Classical Heisenberg spins on the centred rectangular lattice, with J₁, J₂, J₃ and J₄

The infinite centred rectangular lattice consists of the integer points (x, y) with x + y even, with metric R² = x² + 2y². Each site has a classical unit vector S in three dimensions, and H = Σ J Sᵢ·Sⱼ, counting each pair once, with couplings labelled by symmetry class.

class | R² | example | pairs per site
1 | 3 | (0,0) to (1,1) | 2
2 | 4 | (0,0) to (2,0) | 1
3 | 8 | (0,0) to (0,2) | 1
4 | 11 | (0,0) to (3,1) | 2

Bound the ground-state energy per site, E₀, for (J₁, J₂, J₃, J₄) = (4, 4, 3, 2), (−3, −3, 2, 2), (5, −3, 5, 3) and (4, 1, 1, −2).

Decimal bounds are rounded outwards (lower ones down, upper ones up). Gaps come from the printed bounds.

The Luttinger–Tisza method relaxes |S| = 1 on every site to ⟨|S|²⟩ = 1 on average. The energy is then a quadratic form in Fourier modes, so E₀ ≥ min λ(k), where λ is Λ = ½ Σ J e^(ik·r), summed over the separations r. Here k·r = ux + vy.
Λ = 2J₁ cos u cos v + J₂ cos 2u + J₃ cos 2v + 2J₄ cos 3u cos v

Symmetric points of the zone give:
k₁ = (0°, 0°): 2J₁ + J₂ + J₃ + 2J₄
k₂ = (90°, 90°): −J₂ − J₃
k₃ = (0°, 180°): J₂ + J₃ − 2J₁ − 2J₄

For (4, 4, 3, 2), in terms of each class's mean C = ⟨Sᵢ·Sⱼ⟩, the energy per site is E = 8C₁ + 4C₂ + 3C₃ + 4C₄ ≥ −19. A squared sum of the spins a, b, c, … of a cluster is never negative, and averaging it over the cluster's symmetry images constrains these means. Brackets give the classes of its pairs. Elaborate squares can do better than simple ones, but are listed only where they match the best bound from λ.
On the 4-site cluster a (0,0), b (1,1), c (3,1), d (0,2) [ab, bd in class 1; bc in 2; ad in 3; ac, cd in 4], ⟨|a + b + c + d|²⟩ = 4 + 4C₁ + 2C₂ + 2C₃ + 4C₄, so L₁ = 2 + 2C₁ + C₂ + C₃ + 2C₄ ≥ 0.
On the rhombus a (1,−1), b (0,0), c (2,0), d (1,1) [ab, ac, bd, cd in 1; bc in 2; ad in 3], ⟨|a + b + c + d|²⟩ = 4 + 8C₁ + 2C₂ + 2C₃, so L₂ = 2 + 4C₁ + C₂ + C₃ ≥ 0. So E + 7 = 2L₁ + L₂ + (1 + C₂) ≥ 0.
In floating point, λ = 19, −7, −5 at the symmetric points. The least found is −7, at k₂.
Collinear spins at azimuth k·r on the site at r, with k = (90°, 90°), all at polar angle 90° (as whenever none is given), have C = (0, −1, −1, 0) and E = −7. So E₀ = −7. Relative to the size of the upper bound, the gaps were 171% (bonds) and 0 (squares). The lower bound used only ⟨|S|²⟩ = 1, so it holds for every mode. The uniform mode has eigenvalue 19, so at magnetization M, E ≥ −7 + 26M², and a field h ≥ 52, which adds −hM, saturates the spins.

For (−3, −3, 2, 2), E = −6C₁ − 3C₂ + 2C₃ + 4C₄ ≥ −15.
On the sites of L₁, L₃ = ⟨|2a − 3b + 2c + 2d|²⟩ = 21 − 24C₁ − 12C₂ + 8C₃ + 16C₄ ≥ 0. So E + 21/4 = (1/4)L₃ ≥ 0.
Here λ = −3, 1, 1 at the symmetric points. A numerical search suggests the line k = (q, q). Along it, with t = cos 2q, λ = 4t² − 2t − 5, which is least at t = 1/4, where it is −21/4. The least found is −21/4, at k = (37.8°, 37.8°).
Coplanar spins with k = (0°, 75.5°) have C = (0.2503800, 1, −0.8746197, 0.2503800) and E ≤ −5.2499. So −21/4 ≤ E₀ ≤ −5.2499. The gaps were 186% (bonds) and 0.0019% (squares, at the level of rounding).

For (5, −3, 5, 3), E = 10C₁ − 3C₂ + 5C₃ + 6C₄ ≥ −24.
On (0,0), (1,1), (0,2) [ab, bc in 1; ac in 3], ⟨|a + 2b + c|²⟩ = 6 + 8C₁ + 2C₃, so L₄ = 3 + 4C₁ + C₃ ≥ 0.
On the sites of L₄, L₅ = ⟨|a + b + c|²⟩ = 3 + 4C₁ + 2C₃ ≥ 0.
On (0,0), (3,1), (0,2) [ac in 3; ab, bc in 4], ⟨|a + 2b + c|²⟩ = 6 + 2C₃ + 8C₄, so L₆ = 3 + C₃ + 4C₄ ≥ 0. So E + 15 = (3/2)L₄ + L₅ + (3/2)L₆ + 3(1 − C₂) ≥ 0.
Here λ = 18, −2, −14 at the symmetric points. A numerical search suggests the line k = (0, q). Along it, with t = cos q, λ = 10t² + 16t − 8, which is least at t = −4/5, where it is −72/5. The least found is −72/5, at k = (0°, 143.1°). A grid of N steps along each reciprocal period misses at most B(2π/N)²/8, where B sums bounds on Λ's second derivatives in those phases. With B = 56, the grids N = 8, 64, 8192 (refined only where needed, in interval arithmetic) have the least λ = −14.3137, −14.3927, −72/5, and so prove E₀ ≥ −18.7, −14.461, −14.4001.
Coplanar spins with k = (0°, 143.1°) have C = (−0.79968, 1, 0.27899, −0.79968) and E ≤ −14.3999. So −14.4001 ≤ E₀ ≤ −14.3999. The gaps were 67% (bonds), 4.2% (squares) and 0.0014% (Luttinger–Tisza, all from the grid and rounding).

For (4, 1, 1, −2), E = 8C₁ + C₂ + C₃ − 4C₄ ≥ −14.
On the sites of L₁, L₇ = ⟨|a + b − 2c + d|²⟩ = 7 + 4C₁ − 4C₂ + 2C₃ − 8C₄ ≥ 0.
On (0,0), (2,0), (1,1) [ac, bc in 1; ab in 2], L₈ = ⟨|a + b + c|²⟩ = 3 + 4C₁ + 2C₂ ≥ 0. So E + 8 = (1/2)L₇ + (3/2)L₈ ≥ 0.
Here λ = 6, −2, −2 at the symmetric points. A numerical search suggests the line k = (q, 0). Along it, with t = cos q, λ = −16t³ + 2t² + 20t, which is least at t = −0.6052. The least found is −7.8248, at k = (127.2°, 0°). With B = 32, the grids N = 8, 64, 8192 have the least λ = −7.4853, −7.8166, −7.8248, and so prove E₀ ≥ −10.0, −7.856, −7.8249.
Coplanar spins with k = (127.2°, 0°) have C = (−0.60460, −0.26892, 1, 0.92978) and E ≤ −7.8248. So −7.8249 ≤ E₀ ≤ −7.8248. The gaps were 79% (bonds), 2.2% (squares) and 0.0013% (Luttinger–Tisza, all from the grid and rounding).